Beyond T2 with three-electron density matrices: cyclic CH₂OS with S–O at 1.9 Å, (6e, 6o)

The model geometry is Cs, with these bond lengths in Å: C–O 1.38; C–S 1.78; S–O 1.75; each C–H 1.09. Angle: H1–C–O 116°. Dihedral: H1–C–O–S −109°. From there S–O is set to 1.9 Å, with the other exactly given coordinates fixed. H is the Coulomb Hamiltonian of 6 electrons in the 6 natural orbitals of a ¹A′ CASSCF/def2-SVP solution, with 13 inner orbitals (9 a′, 4 a″) kept full. This finite model is defined by its integrals in double precision, and its lower bounds say nothing about the continuum.

Orbitals (Cs labels; main atomic weights):
1 (a′): σ(C–O, C–S); O 2p 43%, C 2p 28%
2 (a′): σ(C–O, C–S); C 2p 40%, S 3p 36%
3 (a′): σ(S–O); O 2p 56%, S 3p 42%
4 (a′): σ*(S–O); S 3p 51%, O 2p 37%
5 (a′): σ*(C–O, S–O, C–S); C 2p 49%, S 3p 19%
6 (a′): σ*(C–O, C–S); C 2p 28%, S 3p 24%, C 2s 22%

The determinant Φ with occupations |222000⟩ lies at −511.1033 hartree. E is H's lowest singlet eigenvalue, in millihartree (mEh) from there, and −E will be called the correlation energy. How much of the gap that the two-electron conditions leave do the four three-electron conditions close, and which of them matter?

Energy bounds are rounded outwards (lower ones down, upper ones up). The gaps and percentages that follow come from the printed numbers, except the last sentence's shares, which are rounded to add up to 100%.

⟨H⟩ is linear in the one- and two-electron density matrices (the moments), so its minimum under conditions that every state obeys is a lower bound, here certified in interval arithmetic. The minimizing moments are called the optimum. With annihilators a, occupations n = a†a and their total N, ⟨B†B⟩ ≥ 0 for any linear combination B of monomials aa (D), a†a† (Q) or a†a (G). For aaa (T1) or a†aa (T2), the three-electron terms cancel in ⟨B†B + BB†⟩ ≥ 0. The moments are spin-invariant, and obey the sum rules ⟨X(N − 6)⟩ = ⟨XS_z⟩ = 0 for X = 1 or a†a.

Full CI (175 ¹A′ functions) gives a state Ψ with the leading weights |222000⟩ 0.923, |220200⟩ 0.039, |211101⟩ 0.0068, |112011⟩ 0.0066, |121110⟩ 0.0052, |202020⟩ 0.0048. Ψ proves E ≤ −103.8584 and is numerically exact, so a lower bound's gap to that is its own slack. With two-electron moments alone:
conditions | E ≥ | gap | gap over −E | seconds
DQG | −111.42 | 7.5616 | 7.3% | 0.2
DQG+T1 | −106.55 | 2.6916 | 2.6% | 0.3
DQG+T1+T2 | −104.376 | 0.5176 | 0.50% | 2.0

T1 and T2 each ask only that a sum of two squares be positive. With three-electron moments as further unknowns, each square can be held positive alone: ⟨B†B⟩ ≥ 0 for B of type aaa (D3) and a†a†a† (Q3), which add up to T1, and a†aa (E3) and a†a†a (F3), which add up to T2. The sum rules, now also with X = a†a†aa, tie the 20 electron triples to the 15 pairs. The unknowns grow from 372 to 3,067, and the new conditions are matrices of these sizes, by spatial symmetry.
operators | a′
D3, Q3, spin 1/2 | 70
D3, Q3, spin 3/2 | 20
E3, F3, spin 1/2 | 216
E3, F3, spin 3/2 | 90

Each line below adds some of them to DQG+T1+T2. An eigenvalue is the least value of a condition's mean square over B with coefficients of norm 1, and the last column has those below −10⁻⁵ of the conditions left out, at the optimum found. That optimum is uncertified. Its three-electron moments do not enter ⟨H⟩ and need not be unique, so one violated inequality can sometimes be mended at no cost, even where the whole condition cannot.
added | E ≥ | gap over −E | share of the DQG+T1+T2 gap closed | seconds | eigenvalues
D3 and Q3 | −104.376 | 0.50% | 0% | 30 | E3 −0.0042, F3 −0.0042
E3 | −103.9277 | 0.067% | 87% | 41 | D3 −0.00001, Q3 −0.00021, F3 −0.00045
F3 | −103.9214 | 0.061% | 88% | 35 | D3 −0.00019, Q3 −0.00001, E3 −0.00031
E3 and F3 | −103.8746 | 0.016% | 97% | 49 | –
all four | −103.8741 | 0.015% | 97% | 63 | –

With D3 and Q3, the optimum violates F3, for example on orbitals 1, 2 [σ(C–O, C–S)], 3 [σ(S–O)], 5 [σ*(C–O, S–O, C–S)] and 6 [σ*(C–O, C–S)]. Take B₁ = a†₃↑a†₆↑a₁↓, B₂ = a†₂↑a†₅↑a₃↓ and B₃ = a†₁↑a†₃↑a₆↓.
rounded mean of | Ψ | optimum
B₁†B₁ = n₁↓(1−n₃↑)(1−n₆↑) = n₁↓ − n₁↓n₃↑ − n₁↓n₆↑ + n₁↓n₃↑n₆↑ | 0.04311 | 0.04302
B₂†B₂ = (1−n₂↑)n₃↓(1−n₅↑) | 0.00624 | 0.00643
B₃†B₃ = (1−n₁↑)(1−n₃↑)n₆↓ | 0.00037 | 0.00018
B₁†B₂ = a†₁↓a₆↑a₃↑a†₂↑a†₅↑a₃↓ = −a†₁↓a†₂↑a†₅↑a₆↑a₃↓a₃↑ | −0.00003 | 0.00008
B₁†B₃ = (1−n₃↑)a†₁↑a†₁↓a₆↓a₆↑ | −0.00260 | −0.00286
B₂†B₃ = a†₃↓a₅↑a₂↑a†₁↑a†₃↑a₆↓ = a†₁↑a†₃↑a†₃↓a₆↓a₅↑a₂↑ | −0.00020 | 0.00052
For B = B₁ − B₂ + 12B₃, the last column gives ⟨B†B⟩ = 0.04302 + 0.00643 + 144×0.00018 − 2×0.00008 − 24×0.00286 − 24×0.00052 = −0.00591, against 0.04509 in Ψ. T2 lets this pass, because the optimum's ⟨BB†⟩ is about 133, which makes up for it. Imposing this 3×3 block alone gains next to nothing.

The optima can be compared with Ψ. In this selection, n with no arrow counts both spins, and S is an orbital's spin.
rounded mean of | Ψ | all four | DQG+T1+T2 | DQG
n₁ | 1.974 | 1.974 | 1.973 | 1.969
n₂ | 1.964 | 1.964 | 1.963 | 1.959
n₃ | 1.904 | 1.904 | 1.904 | 1.896
n₄ | 0.099 | 0.100 | 0.100 | 0.106
n₅ | 0.030 | 0.030 | 0.031 | 0.037
n₆ | 0.029 | 0.029 | 0.029 | 0.032
a†₄↑a†₄↓a₃↓a₃↑ | −0.194 | −0.194 | −0.194 | −0.202
a†₅↑a†₅↓a₂↓a₂↑ | −0.071 | −0.071 | −0.072 | −0.099
a†₆↑a†₆↓a₁↓a₁↑ | −0.056 | −0.056 | −0.056 | −0.082
S₃·S₄ | −0.008 | −0.008 | −0.008 | −0.008
S₁·S₂ | −0.006 | −0.006 | −0.006 | −0.001

So −103.8741 ≤ E ≤ −103.8584. The three-electron conditions divide the gap by about 0.5176/0.0157 = 33, for 32 times the run time. What is left is the sum of the certificate's squares in Ψ. In the one found, before rounding, F3 holds 51%, E3 holds 45% and the others 4%.